Weighted clusters for the transverse-field Ising ferromagnet on the stacked triangular lattice, J = (−0.3, −1), h = 3

Spins 1/2 with Pauli matrices X, Y, Z sit on the infinite stacked triangular lattice (identical layers directly above each other). Its 3D cell has one site (A), and A(1,0,0) is A shifted by (1,0,0) cells. Each cell's four bonds form two symmetry classes:
class 1, J₁ = −0.3: A–A(1,0,0), A–A(0,1,0), A–A(1,−1,0) (in a layer, making sheets)
class 2, J₂ = −1: A–A(0,0,1) (between layers, making chains)
H = Σ J ZᵢZⱼ − h Σ Xᵢ counts each bond once, with h = 3. Bound the ground-state energy per site, e.

Bounds are rounded outwards (lower ones down, upper ones up), and a tiny safety margin can shift even round values. Unless stated otherwise, gaps and percentages come from the printed numbers.

Let z₁, z₂ be the means of ⟨ZZ⟩ over each class and x that of ⟨X⟩ over the sites. Then e = −0.9 z₁ − z₂ − 3x. A site's X term anticommutes with its half of its bonds, of norm 1.9. Their squares add, so e ≥ −√(3² + 1.9²) ≥ −3.5511.

Any state bounds e from above. These repeat a unit along the given cell vectors, perhaps with commuting or disjoint gates on top, so that interval arithmetic can evaluate them on the infinite lattice.
optimized unit | repeated by | e ≤
one unentangled spin | (1,0,0) (0,1,0) (0,0,1) | −3.0842
one spin with 4 commuting gates exp(−iθSᶻSᶻ), one a bond, in local axes | (1,0,0) (0,1,0) (0,0,1) | −3.1264
one 15-site cluster | (2,−1,−1) (1,0,2) (0,3,0) | −3.1147
one 13-site cluster joined by one 4-site and one 3-site gate | (2,−1,−1) (1,0,2) (1,−3,0) | −3.1177

For Anderson's cluster bound, spread one cell's total couplings, −0.9 for z₁, −1 for z₂ and −3 for x, over the matching terms in a cluster, to make an operator W. Averaged over its symmetry copies, ⟨W⟩ = e in the ground state, so e ≥ λ for its lowest eigenvalue λ. The weights can be tuned, and other terms added with weights that cancel over equivalent places, since neither changes that average. These are six of 39 clusters tried with tuned weights, each the best trade-off of bound and simplicity in its size range, except IV, picked as a weaker contrast:
I, a class-2 bond with three of its 14 neighbours: A, A(0,0,1), A(−1,0,0), A(0,−1,0), A(−1,1,0)
II, A with six of its eight neighbours: A, A(0,−1,0), A(−1,1,0), A(0,1,0), A(1,−1,0), A(0,0,1), A(0,0,−1)
III, A with its eight neighbours: A, A(0,0,1), A(0,0,−1), A(1,0,0), A(−1,0,0), A(0,1,0), A(0,−1,0), A(1,−1,0), A(−1,1,0)
IV, a class-1 triangle with six of its 15 neighbours: A, A(1,0,0), A(0,1,0), A(0,0,1), A(0,0,−1), A(1,0,1), A(1,0,−1), A(0,1,1), A(0,1,−1)
V, A with its eight neighbours and two further sites: A, A(0,0,1), A(0,0,−1), A(0,0,2), A(0,0,−2), A(1,0,0), A(−1,0,0), A(0,1,0), A(0,−1,0), A(1,−1,0), A(−1,1,0)
VI, A with its eight neighbours and four further sites: A, A(0,0,1), A(0,0,−1), A(0,0,2), A(0,0,−2), A(0,0,3), A(0,0,−3), A(1,0,0), A(−1,0,0), A(0,1,0), A(0,−1,0), A(1,−1,0), A(−1,1,0)

The table has certified lower bounds on e, with the number of free weights in brackets. The gap is from a row's best bound to the best trial state's energy, relative to that energy's magnitude, 3.1264.
cluster | sites | bonds by class | equal weights | tuned weights | added pair terms | added three-site terms | gap | seconds
I | 5 | 5+1 | −3.4583 | −3.2861 (5) | −3.2809 (12) | −3.2805 (30) | 4.9% | 0.1
II | 7 | 6+2 | −3.4008 | −3.2189 (3) | −3.2180 (5) | −3.2180 (7) | 2.9% | 0.4
III | 9 | 12+2 | −3.4385 | −3.1978 (3) | −3.1968 (5) | −3.1968 (12) | 2.3% | 0.7
IV | 9 | 9+6 | −3.2411 | −3.2153 (2) | −3.2141 (4) | −3.2141 (19) | 2.8% | 0.2
V | 11 | 12+4 | −3.3310 | −3.1849 (5) | −3.1819 (12) | −3.1818 (33) | 1.8% | 2
VI | 13 | 12+6 | −3.2999 | −3.1823 (7) | −3.1772 (25) | not run | 1.6% | 7
On VI, tuned weights close 68% of the gap from −3.2999 and added pair terms 2.9%.

Number the sites of V from 1 to 11. Each row's terms share its weight evenly.
for | terms | equal weight | mean in a ground state of that W | tuned weight
z₁ | 1–6, 1–7, 1–8, 1–9, 1–10, 1–11 | −0.45 | 0.293 | −0.96
z₁ | 6–8, 6–10, 7–9, 7–11, 8–11, 9–10 | −0.45 | 0.220 | 0.06
z₂ | 1–2, 1–3 | −0.5 | 0.547 | −0.85
z₂ | 2–4, 3–5 | −0.5 | 0.473 | −0.15
x | 1 | −3/11 | 0.652 | −1.79
x | 2, 3 | −6/11 | 0.755 | −0.73
x | 4, 5 | −6/11 | 0.872 | −0.06
x | 6, 7, 8, 9, 10, 11 | −18/11 | 0.932 | −0.42
Equal weights let x be 0.652 on site 1 but 0.932 on the equivalent site 6. Tuning gives these two terms the weights −1.8 and −0.070, and both means become 0.876 in a mixture of the tuned W's lowest states. With these rounded weights, interval Cholesky factorization proves W ≥ −3.1849, so e ≥ −3.1849.

That optimum still tells apart operators that the lattice makes equivalent. Added terms equalize the sets (a) and (b) in turn, each the best of up to four tried, using two of the seven further free weights.
set | added terms | mean just before its turn | weight
(a) | Y₁Y₆, Y₁Y₈, Y₁Y₁₀, Y₁Y₇, Y₁Y₉, Y₁Y₁₁ | −0.066 | −0.168
(a) | Y₇Y₉, Y₇Y₁₁, Y₆Y₈, Y₉Y₁₀, Y₆Y₁₀, Y₈Y₁₁ | −0.049 | 0.168
(b) | Z₁Z₄, Z₁Z₅ | 0.222 | −0.048
(b) | Z₂Z₃ | 0.258 | 0.048
The eight earlier weights are now −1.147, 0.247, −0.885, −0.115, −2, −0.639, −0.068, −0.293. With this rounding, W ≥ −3.1823, so e ≥ −3.1823, a gain of 0.0026. With unrounded weights, the two steps bring 67% and 33% of the gain. The table's −3.1819 comes from a separate certificate, with all twelve free weights tuned to seven decimals.

The best lower bound is the table's entry for VI with added pair terms, whose certificate isn't printed. So −3.1772 ≤ e ≤ −3.1264, which is 0.0422 to 0.0930 below the unentangled state's −3.0842. Quantum Monte Carlo on 1000 sites at temperature 1/10 gives an uncertified −3.1312 ± 0.0010, 91% of the way from the lower bound to the upper.
uncertified mean | optimum of cluster VI | best trial state | difference × coefficient in e
z₁ | 0.2520 | 0.2770 | −0.0225
z₂ | 0.3110 | 0.3351 | −0.0241
x | 0.8798 | 0.8474 | 0.0972
The last column adds up to 0.0506, which differs from cluster VI's gap of 0.0508 owing to rounding.

Retuning cluster V, without added terms, at other values of h gives these bounds, beside its uncertified means:
h | e ≥ | z₁ | z₂ | x
0 | −1.9001 | 1.00 | 1.00 | 0.00
1 | −2.0325 | 0.93 | 0.93 | 0.27
2 | −2.4440 | 0.68 | 0.69 | 0.57
4 | −4.1114 | 0.12 | 0.18 | 0.96
5 | −5.0808 | 0.07 | 0.13 | 0.98
7 | −7.0528 | 0.04 | 0.08 | 0.99
Used as a trial state at another h, the original ground state has energy e + (−x)(h − 3), which can't be below that row's bound. Since e ≤ −3.1264, h = 5 gives x ≤ (−5.0808 + 3.1264)/(−2) ≤ 0.978 and h = 2 gives x ≥ (−2.4440 + 3.1264)/1 ≥ 0.682.